Bounding H² instead of H: the XYZ model on an open chain of three sites

Each site has a spin ½ with Pauli matrices X, Y, Z, and a string is a product of these. Enclose the lowest eigenvalue E₀ of
  (a) H = −X₁X₂ − X₂X₃ + 3Y₁Y₂ + 3Y₂Y₃ + Z₁Z₂ + Z₂Z₃
  (b) H = −2X₁X₂ − 2X₂X₃ − 3Y₁Y₂ − 3Y₂Y₃ + Z₁Z₂ + Z₂Z₃
  (c) H = −3X₁X₂ − 3X₂X₃ − Y₁Y₂ − Y₂Y₃ + 4Z₁Z₂ + 4Z₂Z₃

Bounds are rounded outwards (lower ones down, upper ones up). Percentages come from the rounded numbers as printed.

(a) A sum Σ aP of mutually anticommuting strings squares to Σ a², so it is at least −√(Σ a²). Splitting the terms into such groups,
  −X₁X₂ + Z₂Z₃ ≥ −√(1 + 1) = −√2
  Z₁Z₂ + 3Y₂Y₃ ≥ −√(1 + 9) = −√10
  3Y₁Y₂ − X₂X₃ ≥ −√(9 + 1) = −√10
and E₀ ≥ −√2 − 2√10 ≥ −7.7388.

In H², only commuting pairs leave cross terms:
  2(−X₁X₂)(−X₂X₃) = 2X₁X₃
  2(−X₁X₂)(3Y₁Y₂) = 6Z₁Z₂
  2(−X₁X₂)(Z₁Z₂) = 2Y₁Y₂
  2(−X₂X₃)(3Y₂Y₃) = 6Z₂Z₃
  2(−X₂X₃)(Z₂Z₃) = 2Y₂Y₃
  2(3Y₁Y₂)(3Y₂Y₃) = 18Y₁Y₃
  2(3Y₁Y₂)(Z₁Z₂) = −6X₁X₂
  2(3Y₂Y₃)(Z₂Z₃) = −6X₂X₃
  2(Z₁Z₂)(Z₂Z₃) = 2Z₁Z₃
So H² = 22 + 2X₁X₃ + 6Z₁Z₂ + 2Y₁Y₂ + 6Z₂Z₃ + 2Y₂Y₃ + 18Y₁Y₃ − 6X₁X₂ − 6X₂X₃ + 2Z₁Z₃. Shifting H cancels Z₁Z₂, Z₂Z₃, X₁X₂ and X₂X₃: (H − 3)² = 31 + 2X₁X₃ − 16Y₁Y₂ − 16Y₂Y₃ + 18Y₁Y₃ + 2Z₁Z₃.

Grouping again,
  −16Y₁Y₂ + 2X₁X₃ ≤ √(256 + 4) = 2√65
  2Z₁Z₃ − 16Y₂Y₃ ≤ √(4 + 256) = 2√65
  18Y₁Y₃ ≤ 18
Thus (H − 3)² ≤ 49 + 4√65 and E₀ ≥ −6.0139.

For an upper bound, take the uniform mixture with Y₁Y₂ = Y₂Y₃ = −1. Only products of the fixed strings have nonzero means, so ⟨X₁X₂⟩ = ⟨X₂X₃⟩ = ⟨Z₁Z₂⟩ = ⟨Z₂Z₃⟩ = 0. This gives ⟨H⟩ = 3·(−1) + 3·(−1) = −6.

Hence −6.0139 ≤ E₀ ≤ −6, a gap of 0.23% of the trial energy's depth below the spectrum's mean (at 0). Numerically (uncertified) E₀ ≈ −6.0000, so the lower bound has all of the slack.

(b) Grouping the terms,
  −2X₁X₂ + Z₂Z₃ ≥ −√(4 + 1) = −√5
  Z₁Z₂ − 3Y₂Y₃ ≥ −√(1 + 9) = −√10
  −3Y₁Y₂ − 2X₂X₃ ≥ −√(9 + 4) = −√13
and E₀ ≥ −√5 − √10 − √13 ≥ −9.0039.

The cross terms are
  2(−2X₁X₂)(−2X₂X₃) = 8X₁X₃
  2(−2X₁X₂)(−3Y₁Y₂) = −12Z₁Z₂
  2(−2X₁X₂)(Z₁Z₂) = 4Y₁Y₂
  2(−2X₂X₃)(−3Y₂Y₃) = −12Z₂Z₃
  2(−2X₂X₃)(Z₂Z₃) = 4Y₂Y₃
  2(−3Y₁Y₂)(−3Y₂Y₃) = 18Y₁Y₃
  2(−3Y₁Y₂)(Z₁Z₂) = 6X₁X₂
  2(−3Y₂Y₃)(Z₂Z₃) = 6X₂X₃
  2(Z₁Z₂)(Z₂Z₃) = 2Z₁Z₃
So H² = 28 + 8X₁X₃ − 12Z₁Z₂ + 4Y₁Y₂ − 12Z₂Z₃ + 4Y₂Y₃ + 18Y₁Y₃ + 6X₁X₂ + 6X₂X₃ + 2Z₁Z₃.

Grouping again,
  6X₁X₂ + 2Z₁Z₃ + 4Y₂Y₃ ≤ √(36 + 4 + 16) = 2√14
  −12Z₁Z₂ + 6X₂X₃ + 18Y₁Y₃ ≤ √(144 + 36 + 324) = 6√14
  4Y₁Y₂ + 8X₁X₃ − 12Z₂Z₃ ≤ √(16 + 64 + 144) = 4√14
Thus H² ≤ 28 + 12√14 and E₀ ≥ −8.5382.

For an upper bound, take the state (unnormalized, with Z = 1 on ↑):
  4|↑↑↓⟩ + 6|↑↓↑⟩ − 2|↑↓↓⟩ + 4|↓↑↑⟩ − 3|↓↑↓⟩ − 2|↓↓↑⟩ − |↓↓↓⟩ on sites 1, 2 and 3, with ⟨X₁X₂⟩ = ⟨X₂X₃⟩ = 26/43, ⟨Y₁Y₂⟩ = ⟨Y₂Y₃⟩ = 34/43, ⟨Z₁Z₂⟩ = ⟨Z₂Z₃⟩ = −22/43
This gives ⟨H⟩ = −2·(26/43) − 2·(26/43) − 3·(34/43) − 3·(34/43) − 22/43 − 22/43 = −352/43 ≤ −8.1860.

Hence −8.5382 ≤ E₀ ≤ −8.1860, a gap of 4.3% of the trial energy's depth below the spectrum's mean (at 0). Numerically E₀ ≈ −8.2262, so the lower bound has 89% of the slack.

(c) Grouping the terms,
  −3X₁X₂ + 4Z₂Z₃ ≥ −√(9 + 16) = −5
  4Z₁Z₂ − 3X₂X₃ ≥ −√(16 + 9) = −5
  −Y₁Y₂ − Y₂Y₃ ≥ −2 (term by term)
and E₀ ≥ −12.

The cross terms are
  2(−3X₁X₂)(−3X₂X₃) = 18X₁X₃
  2(−3X₁X₂)(−Y₁Y₂) = −6Z₁Z₂
  2(−3X₁X₂)(4Z₁Z₂) = 24Y₁Y₂
  2(−3X₂X₃)(−Y₂Y₃) = −6Z₂Z₃
  2(−3X₂X₃)(4Z₂Z₃) = 24Y₂Y₃
  2(−Y₁Y₂)(−Y₂Y₃) = 2Y₁Y₃
  2(−Y₁Y₂)(4Z₁Z₂) = 8X₁X₂
  2(−Y₂Y₃)(4Z₂Z₃) = 8X₂X₃
  2(4Z₁Z₂)(4Z₂Z₃) = 32Z₁Z₃
So H² = 52 + 18X₁X₃ − 6Z₁Z₂ + 24Y₁Y₂ − 6Z₂Z₃ + 24Y₂Y₃ + 2Y₁Y₃ + 8X₁X₂ + 8X₂X₃ + 32Z₁Z₃.

Grouping again,
  8X₁X₂ + 32Z₁Z₃ + 24Y₂Y₃ ≤ √(64 + 1024 + 576) = 8√26
  −6Z₁Z₂ + 8X₂X₃ + 2Y₁Y₃ ≤ √(36 + 64 + 4) = 2√26
  24Y₁Y₂ + 18X₁X₃ − 6Z₂Z₃ ≤ √(576 + 324 + 36) = 6√26
Thus H² ≤ 52 + 16√26 and E₀ ≥ −11.5579.

For an upper bound, take the state:
  3|↑↑↓⟩ + 7|↑↓↑⟩ − |↑↓↓⟩ + 3|↓↑↑⟩ − 3|↓↑↓⟩ − |↓↓↑⟩ + |↓↓↓⟩ on sites 1, 2 and 3, with ⟨X₁X₂⟩ = ⟨X₂X₃⟩ = 54/79, ⟨Y₁Y₂⟩ = ⟨Y₂Y₃⟩ = 42/79, ⟨Z₁Z₂⟩ = ⟨Z₂Z₃⟩ = −57/79
This gives ⟨H⟩ = −3·(54/79) − 3·(54/79) − 42/79 − 42/79 + 4·(−57/79) + 4·(−57/79) = −864/79 ≤ −10.9367.

Hence −11.5579 ≤ E₀ ≤ −10.9367, a gap of 5.7% of the trial energy's depth below the spectrum's mean (at 0). Numerically E₀ ≈ −11.0193, so the lower bound has 87% of the slack.